Enclosing the natural occupation numbers of triplet KN

KN has a bond of 2.60 Å, with z pointing from K to N. Ĥ is the Coulomb Hamiltonian of 6 electrons (20 more are frozen) in 9 orbitals: 7σ² 8σ² 3π² of Hartree–Fock (ROHF) in def2-TZVP, and the 5 virtual combinations with the largest summed exchange integrals with them. Its rounded integrals define a finite-basis problem, not the continuum one. Energies are in mEh, with totals counted from E(ROHF) = −653.522 Eh. The spin-averaged Fock levels are 7σ −766 (92% on N), 8σ −238 (96% on N), 3π −12 (99% on N), 9σ 3173, 4π 3240 and 1δ 3328. Percentages are uncertified weights of orbitals on atoms and, below, of vectors in excitations i → a of the ROHF determinant (only the largest are listed).

ψ is the lowest of 852 ³A₂ states (in C₂v), and n₁ ≥ … ≥ n₉ are the eigenvalues of its spin-summed one-electron density matrix. Given sharp floors L under its energy and β under the next level, bound them from the energies E and occupations of trial states φ: configuration interaction truncated by excitation rank. Bounds are rounded outwards. Widths are taken from the printed bounds; other table entries, intermediate steps and diagnostics use unrounded values.

As an exception, sums of occupations come from their rounded bounds. The margin (±) from Weyl's inequality is rounded up.

The second ³A₂ level (76% 8σ → 9σ), rounded down, is β = 2738. A verified Cholesky factorization of Ĥ − β plus a rank-one term proves that only ψ lies below it (this step needs the whole matrix, and is not timed below). A converged Temple bound gives L ≈ −41.9973. By Eckart, the angle between φ and ψ has sin²θ ≤ (E − L)/(β − L). Half of any orbital's occupation is a probability, sin²α, and no measurement separates two states by more than their angle, so α moves by at most θ. By min–max this holds for each n_k.

CISD lies 0.26517 above L, so θ ≤ arcsin √(0.26517/2779.997) ≈ 0.009767. Its n₅ = 0.00257 has α = 0.0359, so ψ's lies between 2 sin²(0.0359 − θ) and 2 sin²(0.0359 + θ), in [0.0013, 0.0042]. Its n₂ = 1.99327 has α = 1.5127, so ψ's lies between 2 sin²(1.5127 − θ) and 2 sin²(1.5127 + θ), in [1.9908, 1.9954]. Weyl's inequality with the trace distance gives only n₅ = 0.0026 ± 0.0196, which does not even prove it positive. The last column divides by the uncertified true n₅ = 0.00262.
φ | dimension | ms to find φ | E − L | θ ≤ | true θ (uncertified) | n₂ of φ | of ψ | n₅ of φ | of ψ | width/n₅
ROHF | 1 | <0.1 | 42.0 | 0.124 | 0.094 | 2 | [1.969, 2] | 0 | [0, 0.031] | 12
CIS | 15 | 0.3 | 32.6 | 0.109 | 0.080 | 1.9973 | [1.958, 2] | 0.0015 | [0, 0.037] | 14
CISD | 108 | 1 | 0.265 | 0.00977 | 0.0053 | 1.9933 | [1.9908, 1.9954] | 0.0026 | [0.0013, 0.0042] | 1.1
CISDT | 398 | 14 | 0.0541 | 0.00442 | 0.0022 | 1.9932 | [1.9920, 1.9942] | 0.0026 | [0.0020, 0.0033] | 0.50
CISDTQ | 720 | 59 | 0.000173 | 0.000250 | 0.00011 | 1.9931 | [1.99308, 1.99321] | 0.0026 | [0.002582, 0.002655] | 0.028

With CISDTQ's θ ≤ 0.000250:
occupation | φ's natural orbital | in φ | α | in ψ
n₁ | 91% 8σ | 1.99526 | 1.52210 | [1.995213, 1.995311]
n₂ | 91% 7σ | 1.99315 | 1.51222 | [1.99308, 1.99321]
n₃, n₄ | 100% 3π | 0.99977 | 0.78528 | [0.9992, 1.0003]
n₅ | 100% 9σ | 0.00262 | 0.03619 | [0.002582, 0.002655]
n₆, n₇ | 100% 4π | 0.00243 | 0.03486 | [0.002394, 0.002465]
n₈, n₉ | 100% 1δ | 0.00229 | 0.03384 | [0.002255, 0.002324]

The weak occupations, from n₅ on, add up to [0.01188, 0.01224], while 6 less the others gives [0.0108, 0.0134]. Between 0.02 and 1.98, a common rule for choosing active orbitals, lie n₃ to n₄, and provably no others. Lowering L by 0.1 would widen n₅ to [0.0018, 0.0036], by 1 to [0.0005, 0.0061] and by 10 to [0, 0.019].

Varying K–N, with new orbitals, CISDTQ gives:
K–N | E − L | β − L | θ ≤ | n₂ of φ | of ψ | n₅ of φ | of ψ
2.30 Å | 0.000154 | 2840 | 0.000234 | 1.9937 (7σ) | [1.99369, 1.99380] | 0.0025 (9σ) | [0.002424, 0.002490]
2.60 Å | 0.000173 | 2780 | 0.000250 | 1.9931 (7σ) | [1.99308, 1.99321] | 0.0026 (9σ) | [0.002582, 0.002655]
3.00 Å | 0.000171 | 2660 | 0.000254 | 1.9929 (7σ) | [1.99282, 1.99295] | 0.0027 (9σ) | [0.002695, 0.002771]
3.50 Å | 0.000161 | 2563 | 0.000251 | 1.9928 (7σ) | [1.99274, 1.99287] | 0.0028 (9σ) | [0.002758, 0.002834]
4.20 Å | 0.000150 | 2527 | 0.000244 | 1.9928 (7σ) | [1.99276, 1.99289] | 0.0028 (9σ) | [0.002743, 0.002817]

So n₅ rises at each step up to 3.00 Å.